Stark shift of 1,2,5-oxadiazole at 150 kV/cm

Treat 1,2,5-oxadiazole (SMILES c1cnon1) as a rigid rotor with principal axes a, b and c, ignoring nuclear spin. Its calculated dipole (B3LYP/def2-SVPD) is 3.44 D along the b axis. With no angular momentum about the field, a state is a function of the field's direction n = (x, y, z) in the frame (a, b, c). In GHz, with its rounded rotational constants, a coupling of 0.5034 per D·kV/cm and L = −i n×∇ on the unit sphere,

H = 10.5 L_x² + 9.77 L_y² + 5.07 L_z² − 260y.

Bound its lowest eigenvalue E, and how well 150 kV/cm orients the dipole. All claims are about this model, not about experiment.

Bounds, including derived ones and any figure marked "at least", are rounded outwards (lower ones down, upper ones up). Gaps and percentages come from the printed bounds.

The field term alone gives E ≥ −260. To use the kinetic energy, take Barta's bound E ≥ min Hψ/ψ with ψ = exp(k·n). The linear part of this local energy is (15.57k_y − 260)y, when k_x = k_z = 0, and the rest is −10.5(n×k)_x² − 9.77(n×k)_y² − 5.07(n×k)_z². Cancelling the linear part, with k ≈ (0, 16.7, 0), proves E ≥ −2928, worse than before. The better choice k = (0, 3.3, 0) has

Hψ/ψ ≈ −208.619y − 55.212x² − 114.345z².

Add 114.35(x² + y² + z² − 1), which is zero, and complete the squares:

59.14x² + 114.3(y − 0.9122)² + 0.005z² − 209.501.

Done in exact fractions, this gives E ≥ −209.51.

From above, k = (0, 4, 0) has |⟨n⟩| = coth 2|k| − 1/(2|k|) = 0.8750002, with |k| = 4.000000, and energy (0.8750002/4.000000)(7.785·4² − 260·4). Hence E ≤ −200.25.

For a convergent ladder, keep the spherical harmonics up to J, and within the rest replace the field term by its minimum, −260. That lowers H and leaves only shell J + 1 coupled; higher shells lie above 5.07(J + 2)(J + 3) − 260. At J = 0 the coupled levels solve E = −260²/[3(−244.4 − E)], the rest of shell 1 lies at −245.2 and −239.7, and the bound is the least of all these.

J | lower | Ritz (upper) | gap/|E| | time
0 | −316 | 0 | 157% | 5 ms
1 | −293 | −142 | 75% | 5 ms
2 | −258 | −184 | 37% | 5 ms
3 | −222 | −197 | 12% | 5 ms
4 | −202.8 | −200.2 | 1.3% | 6 ms
5 | −201.02 | −200.83 | 0.095% | 9 ms
6 | −200.914 | −200.902 | 0.0060% | 10 ms
7 | −200.90831 | −200.90781 | 0.00025% | 10 ms
8 | −200.90811 | −200.90808 | 1.5×10⁻⁵% | 20 ms

So the exponentials miss E by 4.3% from below and 0.33% from above, and the ladder passes them at J = 4 and J = 5. Second-order perturbation theory, −(260²/15.57)/3 = −1447, is too low by at least 1200. Harmonic libration about the field, with quanta 51.35 and 73.89, gives half their sum less 260, or −197.4, too high by at least 3.5.

E is concave in the field, and its slope against the relative field is −260⟨cos⟩, for the angle between dipole and field. At 148.5 and 151.5 kV/cm it is at least −198.6228 and −203.1951, against at most −200.908 midway. So (−198.6228 + 200.908)/0.01 ≤ 260⟨cos⟩ ≤ (−200.908 + 203.1951)/0.01, and for 1,2,5-oxadiazole ⟨cos⟩ lies in [0.87892, 0.87966]. The next eigenvalue of this H, 14.84 above E without a field, lies in [−146.1202, −146.1196] by the last row's matrices, which is 54.7878 to 54.7886 above it.

Gaps and ratios use the printed bounds unless stated. Intermediate decimals and uncertified values are each rounded from full precision. The comparisons with E use the table's best bounds, which are tighter than the worked exponentials'.